Casimir bounds for a Heisenberg magnet on a graph of nine sites and nine bonds

Site i has spin sᵢ and spin vector Sᵢ (ħ = 1). Enclose the lowest eigenvalue E₀ of
  (a) H = S₁·S₂ + 2S₁·S₃ + S₂·S₄ + 2S₃·S₅ + 2S₄·S₆ + S₄·S₇ + 2S₅·S₇ + S₇·S₈ + S₈·S₉, with all spins 1/2
  (b) H = 4S₁·S₂ + 4S₁·S₃ + 2S₂·S₄ + 4S₃·S₅ + 2S₄·S₆ + 4S₄·S₇ + 3S₅·S₇ + 2S₇·S₈ + 3S₈·S₉, with all spins 1/2

Bounds are rounded outwards (lower ones down, upper ones up). Percentages come from the rounded numbers as printed.

(a) Giving each term its own lowest eigenvalue, E₀ ≥ −39/4. Larger blocks can do better, and the addition of angular momenta solves some of them.

If the spins of two groups of sites add up to p ≥ q, the scalar product of their spin vectors is at least −q(p + 1). Allowing stars (a site with some of its neighbours), write H as the sum of the left sides in
  S₄·S₆ ≥ −(1/2)·(3/2) = −3/4
  S₅·S₇ ≥ −3/4
  S₁·(S₂ + S₃) ≥ −(1/2)·2 = −1
  S₃·(S₁ + S₅) ≥ −1
  S₄·(S₂ + S₆ + S₇) ≥ −(1/2)·(5/2) = −5/4
  S₅·(S₃ + S₇) ≥ −1
  S₈·(S₇ + S₉) ≥ −1
The shared terms add up: 1 + 1 = 2 for S₄·S₆, S₅·S₇, S₁·S₃, S₃·S₅. So E₀ ≥ −27/4 = −6.75.

For an upper bound, take −2a + 4b − 2c − d, where a = (1,2)(3,5)(4,6)(8,9), b = (1,3)(4,6)(5,7)(8,9), c = (1,3)(2,4)(5,7)(8,9), d = (1,6)(3,5)(4,7)(8,9) are products of singlets (↑↓ − ↓↑)/√2, with the free spin up. Between two of them, Sᵢ·Sⱼ is −3/4 or 3/4 times the overlap if their bonds link i to j in an odd or even number of steps, and otherwise 0. So
  ⟨a|H|a⟩ = (3/4)(−1 − 2 − 2 − 1) = −9/2
  ⟨a|b⟩ = −1/4, ⟨a|H|b⟩ = (−3/16)(−1 − 2 − 2 − 2 − 2 − 1) = 15/8
  ⟨a|c⟩ = 1/8, ⟨a|H|c⟩ = (3/32)(−1 − 2 − 1 − 2 − 2 − 1 − 2 − 1) = −9/8
  ⟨a|d⟩ = 1/4, ⟨a|H|d⟩ = (3/16)(−1 − 1 − 2 − 2 − 1 − 1) = −3/2
  ⟨b|H|b⟩ = (3/4)(−2 − 2 − 2 − 1) = −21/4
  ⟨b|c⟩ = −1/2, ⟨b|H|c⟩ = (−3/8)(−2 − 1 − 2 − 2 − 1) = 3
  ⟨b|d⟩ = −1/4, ⟨b|H|d⟩ = (−3/16)(−2 − 2 − 2 − 1 − 2 − 1) = 15/8
  ⟨c|H|c⟩ = (3/4)(−2 − 1 − 2 − 1) = −9/2
  ⟨c|d⟩ = 1/8, ⟨c|H|d⟩ = (3/32)(−1 − 2 − 1 − 2 − 2 − 1 − 2 − 1) = −9/8
  ⟨d|H|d⟩ = (3/4)(−2 − 1 − 1) = −3
and ⟨H⟩ = [4·(−9/2) − 16·(15/8) + 8·(−9/8) + 4·(−3/2) + 16·(−21/4) − 16·3 − 8·(15/8) + 4·(−9/2) + 4·(−9/8) − 3]/[4 − 16·(−1/4) + 8·(1/8) + 4·(1/4) + 16 − 16·(−1/2) − 8·(−1/4) + 4 + 4·(1/8) + 1] = −471/83 ≤ −5.6746.

Hence −6.75 ≤ E₀ ≤ −5.6746, a gap of 19% of the trial energy's depth below the spectrum's mean (at 0). Numerically (uncertified) E₀ ≈ −5.9280, so the lower bound has 76% of the slack.

(b) Term by term, E₀ ≥ −21.

Allowing stars, write H as the sum of the left sides in
  3S₁·S₂ ≥ −3·(1/2)·(3/2) = −9/4
  3S₈·S₉ ≥ −9/4
  S₁·(S₂ + S₃) ≥ −1
  3S₃·(S₁ + S₅) ≥ −3·(1/2)·2 = −3
  2S₄·(S₂ + S₆ + S₇) ≥ −2·(1/2)·(5/2) = −5/2
  S₅·(S₃ + S₇) ≥ −1
  2S₇·(S₄ + S₅ + S₈) ≥ −5/2
Here 3 + 1 = 4 for S₁·S₂, S₃·S₅; 1 + 3 = 4 for S₁·S₃; 2 + 2 = 4 for S₄·S₇; 1 + 2 = 3 for S₅·S₇. So E₀ ≥ −29/2 = −14.5.

For an upper bound, take 4a + 2b + c − d, where a = (1,2)(3,5)(4,7)(8,9), b = (1,3)(2,4)(5,7)(8,9), c = (1,3)(2,5)(4,7)(8,9), d = (1,2)(4,6)(5,7)(8,9). So
  ⟨a|H|a⟩ = (3/4)(−4 − 4 − 4 − 3) = −45/4
  ⟨a|b⟩ = 1/4, ⟨a|H|b⟩ = (3/16)(−4 − 4 − 2 − 4 − 4 − 3 − 3) = −9/2
  ⟨a|c⟩ = 1/2, ⟨a|H|c⟩ = (3/8)(−4 − 4 − 4 − 4 − 3) = −57/8
  ⟨a|d⟩ = −1/4, ⟨a|H|d⟩ = (−3/16)(−4 − 4 − 2 − 4 − 3 − 3) = 15/4
  ⟨b|H|b⟩ = (3/4)(−4 − 2 − 3 − 3) = −9
  ⟨b|c⟩ = 1/2, ⟨b|H|c⟩ = (3/8)(−4 − 2 − 4 − 3 − 3) = −6
  ⟨b|d⟩ = −1/4, ⟨b|H|d⟩ = (−3/16)(−4 − 4 − 2 − 2 − 3 − 3) = 27/8
  ⟨c|H|c⟩ = (3/4)(−4 − 4 − 3) = −33/4
  ⟨c|d⟩ = −1/8, ⟨c|H|d⟩ = (−3/32)(−4 − 4 − 2 − 4 − 2 − 4 − 3 − 3) = 39/16
  ⟨d|H|d⟩ = (3/4)(−4 − 2 − 3 − 3) = −9
and ⟨H⟩ = [16·(−45/4) + 16·(−9/2) + 8·(−57/8) − 8·(15/4) + 4·(−9) + 4·(−6) − 4·(27/8) − 33/4 − 2·(39/16) − 9]/[16 + 16·(1/4) + 8·(1/2) − 8·(−1/4) + 4 + 4·(1/2) − 4·(−1/4) + 1 − 2·(−1/8) + 1] = −1159/94 ≤ −12.3297.

Hence −14.5 ≤ E₀ ≤ −12.3297, a gap of 18% of the trial energy's depth below the spectrum's mean (at 0). Numerically E₀ ≈ −12.7431, so the lower bound has 81% of the slack.